Rydberg blockade on a 7×6 array, at detuning Δ = 6

42 atoms sit on a square grid of spacing 1:
  1  2  3  4  5  6
  7  8  9 10 11 12
 13 14 15 16 17 18
 19 20 21 22 23 24
 25 26 27 28 29 30
 31 32 33 34 35 36
 37 38 39 40 41 42
A radius of 2.1 blockades 189 pairs. No such pair may be doubly excited. In units of half the Rabi frequency, H = −Σ σˣᵢ − Δk on the allowed configurations, where k counts excited atoms and Δ = 6. Bound the lowest energy E₀.

Bounds, including those on Hψ/ψ, ⟨k⟩ and the cliques' levels, are rounded outwards (lower ones down, upper ones up). Widths come from the printed bounds.

Keeping the blockade only inside the cliques {1,2,7,8}, {3,4,5,10}, {6,11,12,18}, {9,14,15,16}, {13,19,20,25}, {17,22,23,24,29}, {21,26,27,28,33}, {30,35,36,42}, {31,32,37,38}, {34,39,40,41} enlarges the space, which can only lower the energy. Each clique is then a superatom whose drive grows as √size, with lowest level −(6 + √(36 + 4×5))/2 > −6.742 and −(6 + √(36 + 4×4))/2 > −6.606, so E₀ ≥ −2×6.742 − 8×6.606 = −66.332.

Off-diagonal elements are ≤ 0, so E₀ ≥ min Hψ/ψ for any ψ > 0 (Barta). The N(k) configurations with k excitations leave at most F(k) atoms free to be excited. Take ψ = 1.43ᵏ. Then Hψ/ψ (last column) is lowest for an excited set that leaves the most free:
k | N | such a set | F | −k/1.43 − 6k − 1.43F ≥
0 | 1 | {} | 42 | −60.06
1 | 42 | {1} | 36 | −58.18
2 | 672 | {1,6} | 30 | −56.3
3 | 5258 | {1,4,12} | 25 | −55.85
4 | 21,514 | {1,5,9,18} | 20 | −55.4
5 | 45,844 | {1,4,12,15,19} | 15 | −54.95
6 | 48,102 | {1,4,12,15,19,37} | 11 | −55.93
7 | 22,066 | {1,4,12,14,22,30,41} | 6 | −55.48
8 | 3574 | {1,4,12,15,19,23,33,37} | 3 | −57.89
9 | 116 | {1,4,12,14,22,25,30,33,41} | 0 | −60.3
So this ψ gives E₀ ≥ −60.30. From above, ψ = 19ᵏ weights the rows by N×361ᵏ, mostly k = 8 (7.9%) and k = 9 (92.0%). The unrounded weights give ⟨k⟩ ≥ 8.9187, so E₀ ≤ −(6 + 2/19)⟨k⟩ ≤ −54.45.

Now let ψ be any function of k. Barta gives E₀ ≥ −58.28 if every ratio r(k) = ψ(k+1)/ψ(k) has F(k)r(k) ≤ 58.28 − 6k − k/r(k−1). Rounding each down:
  r(0) = 58.28/42 → 1.387
  r(1) = (58.28 − 6 − 1/1.387)/36 → 1.432
  r(2) = (58.28 − 12 − 2/1.432)/30 → 1.496
  r(3) = (58.28 − 18 − 3/1.496)/25 → 1.53
  r(4) = (58.28 − 24 − 4/1.53)/20 → 1.583
  r(5) = (58.28 − 30 − 5/1.583)/15 → 1.674
  r(6) = (58.28 − 36 − 6/1.674)/11 → 1.699
  r(7) = (58.28 − 42 − 7/1.699)/6 → 2.026
  r(8) = (58.28 − 48 − 8/2.026)/3 → 2.11
and finally 58.28 − 54 − 9/2.11 ≈ 0.015 ≥ 0. This is a tridiagonal eigenproblem with squared off-diagonals (k+1)F(k) = 42, 72, 90, 100, 100, 90, 77, 48, 27. Rayleigh's upper bound replaces F(k) by its mean (k+1)N(k+1)/N(k), giving 42, 2²×672/42 ≈ 64.0, 3²×5258/672 ≈ 70.4, 4²×21514/5258 ≈ 65.5, 5²×45844/21514 ≈ 53.3, 6²×48102/45844 ≈ 37.8, 7²×22066/48102 ≈ 22.5, 8²×3574/22066 ≈ 10.4, 9²×116/3574 ≈ 2.63.

Barta's and Rayleigh's bounds, each optimized separately, with parameters counted after symmetry and widths relative to the 1.9121 that driving provably gains below −54:
  ψ(k), from the two tridiagonal eigenvalues (9 parameters): [−58.2715, −54.4742], 199%
  a factor per excited atom (12 parameters, 1 s): [−60.1222, −54.9200], 272%
  × a function of k (20 parameters, 3 s): [−57.9618, −54.9212], 159%
  × a factor per free atom (32 parameters, 4 s): [−56.4791, −55.7957], 36%
  × pair factors at distance 2 in the blockade graph (109 parameters, 24 s): [−56.1765, −55.8433], 17%
  eigenvector (all 147,189 configurations, 2 s): [−55.9122, −55.9121]

Eigenvectors also give E₀ ≥ −53.7407 at Δ = 5.75 and −58.0895 at 6.25. By concavity in Δ, the ground state's ⟨k⟩ lies between 4(55.9121 − 53.7407) = 8.6856 and 4(58.0895 − 55.9121) = 8.7096. So a measurement finds one of the 116 maximum independent sets with probability ≥ ⟨k⟩ − 8 ≥ 0.6856 (numerically 0.74).